Ground-state energy in the plane of matter with the exponential repulsion exp(−r)

Identical classical particles lie in the plane at mean density 1, with the pair energy v(r) = exp(−r). Bound e₀, the infimum of the energy per particle e over all periodic configurations, with any cell and any number of particles in it.

Bounds are rounded outwards (lower ones down, upper ones up). Gaps come from the printed bounds.

The potential is a mixture of Gaussians, v = ∫ exp(−τr²) dμ with dμ = 0.5 exp(−0.25/τ) dτ/√(πτ³). Each is positive and has a positive transform, so it contributes at least the larger of 0 and [(π/τ) − 1]/2. So split v at τ = π into the narrow part s and the wide part w, with ŵ(k) = ∫₀^π (π/τ) exp(−π²k²/τ) dμ. Poisson summation gives
e = b + ½ Σ n s(r) + ½ Σ m ŵ(k),
where n is the mean number of partners at distance r, m ≥ 0 is the Bragg intensity at |k| > 0 (1 for each reciprocal vector of a lattice), and transforms use exp(−2πik·x). Both sums are nonnegative, as in Onsager's argument, so e₀ ≥ b = [ŵ(0) − w(0)]/2 ≈ (6.182007 − 0.6899357)/2, which rounds down to 2.7460356.

Crystals, with both sums taken over all shells and their tails bounded:
crystal | first two r (n) | ½ Σ n s | first two k (m) | ½ Σ m ŵ | e, at most
triangular | 1.075 (6), 1.861 (6) | 0.002424 | 1.075 (6), 1.861 (6) | 0.003546 | 2.752006
square | 1 (4), 1.414 (4) | 0.003005 | 1 (4), 1.414 (4) | 0.004580 | 2.753621
honeycomb | 0.877 (3), 1.52 (6) | 0.005535 | 0.76 (1.5), 1.316 (6) | 0.011976 | 2.763547
kagome | 0.931 (4), 1.612 (4) | 0.004983 | 0.62 (0.67), 1.075 (0.67) | 0.016003 | 2.767022
Carried to more digits, the first has e ≤ 2.752005145390.

The sums can't both be small. For any radial Schwartz function g, Σ n g(r) − Σ m ĝ(k) = ĝ(0) − g(0), so g ≤ s and ĝ ≥ −ŵ give Cohn and Kumar's bound e₀ ≥ b + [ĝ(0) − g(0)]/2. One shell, the same in r and k, satisfies this identity for every cubic in x = πr² times e⁻ˣ if 2x² − 9x + 6 = 0 and n = m = eˣ/(2x − 1). The larger root is x = 3.686, so r = 1.0832 and n = 6.260. A cubic can thus gain at most (6.260/2)(0.0007523 + 0.001095), which rounds up to 0.00579. With x = πr² and y = πk², the transform takes x, x², x³ times e⁻ˣ to 1 − y, 2 − 4y + y², 6 − 18y + 9y² − y³ times e⁻ʸ. So
g = (−0.01634 + 0.004342x + 0.009614x² − 0.002003x³) e⁻ˣ has
ĝ = (−0.004788 − 0.006744y − 0.008413y² + 0.002003y³) e⁻ʸ.
Interval arithmetic proves both inequalities for this pair, which gains 0.005776: e₀ ≥ 2.75181.

Optimized polynomials, verified in the same way. Gaps are relative to the correlation energy, 0.3896, by which the upper bound undercuts the 3.1416 of uncorrelated particles. The shells (uncertified) are the first with a weight over 0.001 in the relaxed optimum, the cheapest n, m ≥ 0 that obey Poisson's formula to that degree. No configuration need have them.
degree | r (n) | k (m) | lower bound | gap | seconds
3 | 1.083 (6.26) | 1.083 (6.26) | 2.751819 | 0.048% | 0.05
7 | 1.076 (6.03), 1.92 (9.31) | 1.075 (6.03), 1.92 (9.31) | 2.7519866 | 0.0048% | 0.08
11 | 1.075 (6.01), 1.884 (7.32) | 1.075 (6.01), 1.884 (7.32) | 2.75199957 | 0.0014% | 0.1
19 | 1.075 (6), 1.861 (6) | 1.075 (6), 1.861 (6) | 2.752005133 | 3.2×10⁻⁶% | 0.2
31 | 1.075 (6), 1.861 (6) | 1.075 (6), 1.861 (6) | 2.752005145363 | 6.9×10⁻⁹% | 0.4
So 2.752005145363 ≤ e₀ ≤ 2.752005145390.

With the g of degree 31, Σ n (s − g) is at most twice the gap of 2.7×10⁻¹¹ in any configuration at least as good as the best crystal here. For r ≤ 0.85, s − g ≥ 0.0023, so a particle averages at most 2.4×10⁻⁸ partners there, where an ideal gas has 2.3. For r ≤ 0.95, s − g ≥ 0.00049, so a particle averages at most 1.2×10⁻⁷ partners there, where an ideal gas has 2.8. For 1.25 ≤ r ≤ 1.55, s − g ≥ 1×10⁻⁴, so a particle averages at most 5.4×10⁻⁷ partners there, where an ideal gas has 2.6.